Barta's bound for the XXZ model on a 3×5 grid

For 15 spins 1/2, H = Σ (SᵢˣSⱼˣ + SᵢʸSⱼʸ + 2 SᵢᶻSⱼᶻ) over 22 bonds: the path 1–2–…–5, the path 6–7–…–10, the path 11–12–…–15, 1–6, 2–7, 3–8, 4–9, 5–10, 6–11, 7–12, 8–13, 9–14, 10–15. Bound the lowest energy E with total Sᶻ = 1/2, and the step from E to the lowest energy with Sᶻ = 3/2.

Bounds are rounded outwards (lower ones down, upper ones up) unless marked “about”, and the stars' minima are rounded down. Errors and the step's range come from the printed bounds.

Rotating the sublattice {2,4,6,8,10,12,14} by π about z (Marshall) makes every exchange element −1/2, so E ≥ min Hψ/ψ for any ψ > 0 on the 6435 configurations with 7 spins down. If a counts antiparallel bonds, ψ = 1 has Hψ/ψ = 11 − 1.5a. As a is at most 22 and averages 22×2×7×8/(15×14) = 176/15, −22 ≤ E ≤ −6.600.

Take ψ = tᵃ with t = 1.44. Exchanging an antiparallel bond's spins adds −½t^(the change in a) to the diagonal energy. The worst configuration at each a:
a | configurations | down spins of the worst | Hψ/ψ
22 | 1 | {2,4,6,8,10,12,14} | −11 − ½(8t⁻³ + 4t⁻⁴ + 8t⁻⁵ + 2t⁻⁶) ≥ −13.563
20 | 4 | {1,3,5,7,9,11,13} | −9 − ½(t⁻¹ + t⁻² + 7t⁻³ + 3t⁻⁴ + 6t⁻⁵ + 2t⁻⁶) ≥ −11.707
19 | 14 | {2,4,6,8,10,11,14} | −8 − ½(t³ + 2t⁻¹ + t⁻² + 7t⁻³ + 3t⁻⁴ + 4t⁻⁵ + t⁻⁶) ≥ −12.329
18 | 26 | {2,4,6,8,10,12,13} | −7 − ½(t⁴ + 2t⁻¹ + t⁻² + 9t⁻³ + 3t⁻⁴ + 2t⁻⁵) ≥ −12.103
17 | 82 | {2,4,6,8,9,10,12} | −6 − ½(t⁵ + t + 3t⁻¹ + 2t⁻² + 5t⁻³ + 2t⁻⁴ + 3t⁻⁵) ≥ −12.652
16 | 171 | {2,4,6,7,10,12,14} | −5 − ½(t⁶ + 2 + 4t⁻¹ + 2t⁻² + 7t⁻³) ≥ −13.502
15 | 352 | {1,3,5,7,8,11,15} | −4 − ½(t⁴ + t³ + t + 1 + 5t⁻¹ + t⁻² + 5t⁻³) ≥ −11.678
14 | 653 | {1,4,7…11} | −3 − ½(t⁵ + t³ + 2t + 1 + 6t⁻¹ + 3t⁻³) ≥ −12.115
13 | 942 | {1,3,8,9,10,11,13} | −2 − ½(t⁶ + 4t + 4 + 4t⁻¹) ≥ −12.727
12 | 1176 | {4,6…10,12} | −1 − ½(2t⁵ + 4t + 2 + 4t⁻¹) ≥ −12.461
11 | 1186 | {1,4,6…10} | −½(t⁵ + 3t³ + 4t + 1 + 2t⁻¹) ≥ −11.650
10 | 886 | {1,4,6,9,10,11,14} | 1 − ½(t⁶ + t⁵ + 2t³ + 2t² + 4t⁻¹) ≥ −13.003
9 | 526 | {1,4,5,6,9,11,14} | 2 − ½(t⁵ + 2t⁴ + 2t³ + t² + 3t) ≥ −11.579
8 | 276 | {2,3,5,7,8,12,13} | 3 − ½(t⁶ + t⁵ + t⁴ + 2t³ + t² + t + t⁻¹) ≥ −11.794
7 | 88 | {1,4,5,6,9,10,11} | 4 − ½(t⁵ + 2t⁴ + 4t³) ≥ −9.368
6 | 38 | {1,2,3,7,8,12,13} | 5 − ½(t⁶ + 2t⁴ + 2t³ + t) ≥ −7.464
5 | 10 | {1,2,5,6,7,11,12} | 6 − ½(t⁶ + 2t⁴ + 2t) ≥ −4.198
4 | 4 | {1,2,3,6,7,11,12} | 7 − ½(2t⁴ + t² + t) ≥ 0.943
So E ≥ −13.563. Raising t worsens the row a = 16, and lowering it a = 22. Numerically, those values of a hold 2.9% and 67% of the true state's weight.

For comparison, a star of d bonds with Sᶻ = m has its lowest level at −Δ/4 − ½√((d+1)²/4 + (Δ² − 1)m²) if |m| ≤ (d − 1)/2, where Δ = 2 is the zz coupling. Its polarized states, at Δd/4, lie higher. H is the sum of the stars of 3 and 4 bonds around {2,4,6,8,10,12,14}, with the minima −0.5 − ½√(2² + 3×1²) and −0.5 − ½√(2.5² + 3×1.5²), so E ≥ −6×1.823 − 2.303 = −13.241.

The eigenvector certifies −12.40669 ≤ E ≤ −12.40668. Barta's and Rayleigh's bounds, each optimized, with parameters counted after symmetry and errors relative to that upper end:
  tᵃ (1 parameter): −13.544 (9.2%) and −11.555 (6.9%)
  a factor per bond and site (12 parameters): −12.748 (2.8%) and −12.117 (2.3%)
  + pairs at distance 2 (23 parameters, 0.1 s): −12.591 (1.5%) and −12.321 (0.69%)
  + all pairs (33 parameters, 0.2 s): −12.537 (1.1%) and −12.348 (0.47%)
Rayleigh's best t is about 1.968, and at its unrounded value Barta's bound is about −59.0.

With 6 spins down, such functions give [−10.575, −10.003]. So by them alone the step lies between −10.575 + 12.348 = 1.773 and −10.003 + 12.537 = 2.534. That sector's eigenvector certifies [−10.06616, −10.06615], and the two eigenvectors narrow the difference to [2.34052, 2.34054].